A lower bound worked in full for HNSe, (4e, 3o)

The model geometry is Cs, with these bond lengths in Å: N–Se 1.71; N–H 1.03. Angle: H–N–Se 108°. H is the Coulomb Hamiltonian of 4 electrons in the 3 natural orbitals of a ¹A′ CASSCF/cc-pVDZ solution, with 19 inner orbitals (15 a′, 4 a″) kept full.

Orbitals (Cs labels; main atomic weights):
1 (a′): mainly s; N 2s 42%, Se 4s 32%
2 (a″): π(N–Se); Se 4p 50%, N 2p 49%
3 (a″): π*(N–Se); N 2p 50%, Se 4p 50%

With E_pq = Σ_σ a†_pσ a_qσ, and leaving out the constant energy of the nuclei and inner orbitals, H = Σ h_pq E_pq + ½ Σ (pq|rs)(E_pq E_rs − δ_qr E_ps). The integrals below, rounded to whole millihartrees (mEh), define this finite model, whose lower bounds say nothing about the continuum. Those not related to them by permutation symmetry are zero.
h₁₁ = −1985, h₂₂ = −1600, h₃₃ = −1430, h₂₃ = 194
(11|11) = 460, (22|22) = 418, (33|33) = 440, (11|22) = 396, (11|33) = 419, (22|33) = 420
(12|12) = 42, (13|13) = 65, (23|23) = 147
(11|23) = −76, (12|13) = −15, (22|23) = −60, (23|33) = −69

Enclose its lowest singlet energy E by a trial state and a certificate short enough to check.

Energy bounds are rounded outwards (lower ones down, upper ones up), and floors on eigenvalues are rounded down. Gaps come from the printed energies.

The determinant Φ with occupations |220⟩ has E₀ = 2h₁₁ + 2h₂₂ + (11|11) + (22|22) + 4(11|22) − 2(12|12) = −4792. These orthogonal functions have its spin:
E₃₂²Φ/2, with coupling to Φ (23|23) = 147, lies −2h₂₂ + 2h₃₃ − (22|22) + (33|33) − 4(11|22) + 4(11|33) + 2(12|12) − 2(13|13) = 408 above it
E₃₁²Φ/2, with coupling to Φ (13|13) = 65, lies −2h₁₁ + 2h₃₃ − (11|11) + (33|33) − 4(11|22) + 4(22|33) + 2(12|12) − 2(23|23) = 976 above it
On Φ and these, H − E₀ has the lower triangle [0; 147, 408; 65, 42, 976]. The coefficients 1, −0.32, −0.05 give E ≤ −4792 − 55.0168/1.1049 ≤ −4841.79. Full CI, which is numerically exact, gives E ≤ −4841.798, so the correlation energy E₀ − E is 49.798 mEh.

On 4 electrons, H is a sum over pairs of K = (h + h′)/3 + v, where h and h′ act on the pair's two electrons and v is their repulsion. A singlet has on average 3 singlet and 3 triplet pairs. Each costs at least K's lowest eigenvalue for its spin (the D condition). The normalized pair 11 has 2×(−1985)/3 + 460 = −863.3, and 12 has (−1985 − 1600)/3 + 396 ± 42. Here are K's blocks, as rounded lower triangles, each with a floor on its eigenvalues that was proved by exact elimination.
Singlet 11, 22, 23, 33: [−863.3; 42.0, −648.7; −21.2, 6.6, −443.0; 65.0, 147.0, −6.1, −513.3] ≥ −877.5
Singlet 12, 13: [−757.0; −26.3, −654.3] ≥ −763.4
Triplet 12, 13: [−841.0; 3.7, −784.3] ≥ −841.3
Triplet 23: −737.0
So E ≥ −3×877.5 − 3×841.3 = −5156.4, a gap of 632% of the correlation energy.

Holes give the Q condition. The full shell has the Fock elements F₁₁ = −1985 + 460 + 2×396 − 42 + 2×419 − 65 = −2, F₂₂ = −1600 + 418 + 2×396 − 42 + 2×420 − 147 = 261, F₃₃ = −1430 + 440 + 2×419 − 65 + 2×420 − 147 = 476 and F₂₃ = −72, and the energy tr(h + F) = −4280. Its 2 holes have −F for h and the same repulsion, and form one singlet pair.
Singlet 11, 22, 23, 33: [464.00; 42.00, −104.00; −21.21, 16.97, −170.00; 65.00, 147.00, 4.24, −512.00] ≥ −561.80
Singlet 12, 13: [179.00; −19.00, 10.00] ≥ 7.89
So E ≥ −4280 − 561.80 = −4841.80, which is exact but for rounding, since any state of one pair is allowed.